Bounds on the lowest ²A₁ and ⁴B₂ levels of three electrons on charges 1/2, 1/2, 1, 1/2 and 1/2 (trigonal bipyramid, R = 3 bohr)

Three electrons move in the continuum around fixed point charges: X(1) and X(2) are the poles of a trigonal bipyramid with every edge R, and X(3), X(4) and X(5) go round its equator, where R = 3. In atomic units Ĥ = h₁ + h₂ + h₃ + 1/r₁₂ + 1/r₁₃ + 1/r₂₃, with h = −∇²/2 − (1/2)/r_X(1) − (1/2)/r_X(2) − 1/r_X(3) − (1/2)/r_X(4) − (1/2)/r_X(5). Energies omit the Coulomb energy among the centres, 5·(1/4)/3 + 4·(1/2)/3 + (1/4)/4.899 ≈ 1.134. The point group is C2v, with X(1) at (0, 2.45, −0.29), X(3) at (0, 0, 1.44) and X(4) at (1.50, 0, −1.15) and the others placed by symmetry. In each of the sectors ²A₁ (totally symmetric) and ⁴B₂ (transforming like y), the levels are E₀ ≤ E₁ ≤ …, with each multiplet counted once. Enclose E₀.

Bounds are rounded outwards (lower ones and ρ down, upper ones up). Percentage gaps come from the printed numbers.

The states of h below −0.215 are counted by the eigenvalues above 1 of its Birman–Schwinger kernel. Expanding that in 1425 Sturmians, with a bound on the rest, shows that eigenvalue number 30 is at most 0.947, so there are only 29: 12×a₁ + 7×b₂ + 7×b₁ + 3×a₂. Gaussian orbitals |i⟩ approximate those, and 4×a₁ + 2×b₂ + b₁ + a₂ more allow for correlation. Bounds on their residuals prove h ≥ Σ eᵢ|i⟩⟨i| − 0.215(1 − P), where P projects on all 37. These are the main ones used below, with their radius about the centre of charge, their mean inverse distance from each kind of centre (which shows where they sit) and their e:

orbital | √⟨r²⟩ | ⟨1/r_X(1)⟩ | ⟨1/r_X(3)⟩ | ⟨1/r_X(4)⟩ | e
1a₁ | 1.94 | 0.37 | 0.88 | 0.41 | −1.2141
2a₁ | 2.55 | 0.35 | 0.59 | 0.47 | −0.8661
1b₂ | 2.92 | 0.49 | 0.37 | 0.34 | −0.7938
1b₁ | 2.87 | 0.31 | 0.36 | 0.48 | −0.7421
3a₁ | 3.8 | 0.39 | 0.33 | 0.30 | −0.5772
4a₁ | 4.2 | 0.29 | 0.31 | 0.29 | −0.5115
2b₂ | 4.2 | 0.28 | 0.30 | 0.26 | −0.4668
1a₂ | 4.4 | 0.27 | 0.25 | 0.27 | −0.4480

Without repulsion a configuration has its bare energy, the sum of its e. Bazley's projection restores part of the repulsion: by Cauchy–Schwarz, 1/r₁₂ is at least the operator that is (Q r₁₂ Q)⁻¹ on a set Q of orbital pairs and 0 elsewhere. One use of it is to split Ĥ into pairs, as half the sum of hᵢ + hⱼ + 2/rᵢⱼ. Each term is then above −1.495 (³A₁) as a triplet and −1.616 (¹A₁) as a singlet. That gives (3/4)(−1.495 − 1.616) ≥ −2.334 for doublets, which have on average 3/2 pairs of each kind, and (3/2)(−1.495) ≥ −2.243 for quartets, whose three pairs are all triplets. With the three projected repulsions kept together, a state with an electron outside P is only known to lie above the other two electrons' bound plus that electron's −0.215. That is a ceiling on the bounds, at −1.968 − 0.215 = −2.183 for doublets and −1.771 − 0.215 = −1.986 for quartets. With all pairs in Q, the sectors with the lowest bounds are:

sector | lowest configuration | bare | configurations | E₀ ≥
²A₁ | (1a₁)² 2a₁ | −1.2141 − 1.2141 − 0.8661 = −3.2943 | 4512 | −2.194
²B₂ | (1a₁)² 1b₂ | −1.2141 − 1.2141 − 0.7938 = −3.2220 | 4288 | ceiling
²B₁ | (1a₁)² 1b₁ | −1.2141 − 1.2141 − 0.7421 = −3.1703 | 4144 | ceiling
²A₂ | (1a₁)² 1a₂ | −1.2141 − 1.2141 − 0.4480 = −2.8762 | 3928 | ceiling
⁴B₂ | 1a₁ 2a₁ 1b₂ | −1.2141 − 0.8661 − 0.7938 = −2.8740 | 1982 | −2.021
⁴B₁ | 1a₁ 2a₁ 1b₁ | −1.2141 − 0.8661 − 0.7421 = −2.8223 | 1928 | ceiling
⁴A₂ | 1a₁ 1b₂ 1b₁ | −1.2141 − 0.7938 − 0.7421 = −2.7500 | 1892 | ceiling
⁴A₁ | 1a₁ 2a₁ 3a₁ | −1.2141 − 0.8661 − 0.5772 = −2.6574 | 1968 | ceiling

The next bare energies in ²A₁ are (1a₁)² 3a₁ at −3.0054, 1a₁ (2a₁)² at −2.9463 and (1a₁)² 4a₁ at −2.9397. The next bare energies in ⁴B₂ are 1a₁ 1b₂ 3a₁ at −2.5851, 1a₁ 2a₁ 2b₂ at −2.5470 and 1a₁ 1b₂ 4a₁ at −2.5194. With Q limited to pairs of the lowest orbitals (68 s in all), the ceiling and the first two levels' bounds are:

orbitals | ²A₁ ceiling | E₀ ≥ | E₁ ≥ | ⁴B₂ ceiling | E₀ ≥ | E₁ ≥
2 | −2.223 | −2.802 | −2.699 | −2.223 | −2.586 | −2.583
3 | −2.207 | −2.699 | −2.569 | −2.172 | −2.405 | −2.305
4 | −2.204 | −2.567 | −2.501 | −2.007 | −2.305 | −2.259
6 | −2.197 | −2.442 | −2.388 | −1.999 | −2.251 | −2.183
9 | −2.196 | −2.387 | −2.290 | −1.996 | −2.168 | −2.127
13 | −2.195 | −2.288 | −2.268 | −1.995 | −2.078 | −2.056
29 | −2.192 | −2.208 | ceiling | −1.992 | −2.029 | ceiling
33 | −2.186 | −2.201 | ceiling | −1.989 | −2.023 | ceiling
37 | −2.183 | −2.194 | ceiling | −1.986 | −2.021 | ceiling

For a normalized ψ of K symmetrized correlated Gaussians, λ = ⟨Ĥ⟩ is an upper bound and r = (Ĥ − λ)ψ is the residual. If λ < ρ ≤ E₁, then (Ĥ − E₀)(Ĥ − ρ) ≥ 0, which gives Temple's E₀ ≥ λ − ‖r‖²/(ρ − λ). Even with half its kinetic energy, h is certified to stay above −1.8. So with T the electrons' kinetic energy and any s > 0, Ĥ + c ≥ (T + s)/2 for c = 5.4 + s/2. Dividing the product by Ĥ + c discounts the residual's short wavelengths, and gives the weighted bound E₀ ≥ λ − μ(ρ + c)/(ρ − λ) for a certified μ ≥ 2⟨r|(T + s)⁻¹|r⟩. Both norms are rounded up far enough to cover the rounding of λ.

In ²A₁, 8, 16, 32 and 64 correlated Gaussians give the upper bounds −2.149, −2.164, −2.171 and −2.173. Temple's inequality cannot start, since E₁ is only known to exceed −2.183, which is not above any of them.

⁴B₂ has ρ = −1.986, s = 1 and c = 5.9:

K | λ | ‖r‖² | μ | Temple's bound | weighted bound | seconds
2 | −1.948 | 0.404 | 0.0757 | no bound | no bound | 0.3
4 | −1.979 | 0.316 | 0.0420 | no bound | no bound | 0.7
8 | −1.998 | 0.251 | 0.0226 | −23.0 | −9.370 | 1.9
16 | −2.007 | 0.194 | 0.00959 | −11.25 | −3.795 | 6.2
32 | −2.010 | 0.111 | 0.00355 | −6.64 | −2.589 | 20
64 | −2.0121 | 0.0659 | 0.00115 | −4.54 | −2.1846 | 71
128 | −2.0125 | 0.0342 | 0.000342 | −3.31 | −2.0631 | 270

In the last row ρ − λ = 0.0265, so the weighted bound subtracts 0.000342·3.914/0.0265 ≤ 0.0506.

Here are the lower bounds together. In brackets is each one's gap to the best upper bound, relative to the ionization energy (the ion's ground energy, from a separate trial function, less this level's upper bound: −1.956 + 2.173 = 0.217 for ²A₁) and the mean electron repulsion (0.767 for ⁴B₂).

method | ²A₁ | ⁴B₂
bare | −3.2943 (517%) | −2.8740 (112%)
pairs | −2.334 (74%) | −2.243 (30%)
Bazley, 37 orbitals | −2.194 (9.7%) | −2.021 (1.1%)
Temple | no bound | −3.31 (169%)
weighted | no bound | −2.0631 (6.6%)
E₀ ∈ | [−2.194, −2.173] | [−2.021, −2.0125]

⁴B₂ − ²A₁ is in [0.152, 0.1815], and the first row whose bound on ⁴B₂ proves that order is "Bazley, 37 orbitals". Adding at most 1.135 for the centres puts ²A₁ below −1.038, at least 0.288 below separated centres with one 1s electron on a charge 1, one 1s electron on a charge 1/2 and one 1s electron on another charge 1/2 (−1/2 − 1/8 − 1/8 = −0.75), which is not the only way to break up. Adding at most 1.135 for the centres puts ⁴B₂ below −0.877, at least 0.127 below separated centres with one 1s electron on a charge 1, one 1s electron on a charge 1/2 and one 1s electron on another charge 1/2. With only ²A₂ ≥ −2.183 from Bazley's projection, this does not prove ²A₁ to be the lowest doublet. The lowest quartet is ⁴B₂, as the same methods give at least −1.986 in every other sector. The last trial functions have these means, which are not bounds (Σ runs over the electrons or their pairs, and equivalent centres are averaged):

state | kinetic energy | r₁₂ | Σ1/rᵢⱼ | Σ1/r_X(1) | Σ1/r_X(3) | Σ1/r_X(4)
²A₁ | 0.911 | 4.03 | 0.919 | 1.046 | 1.776 | 1.182
⁴B₂ | 1.058 | 4.48 | 0.767 | 1.123 | 1.626 | 1.088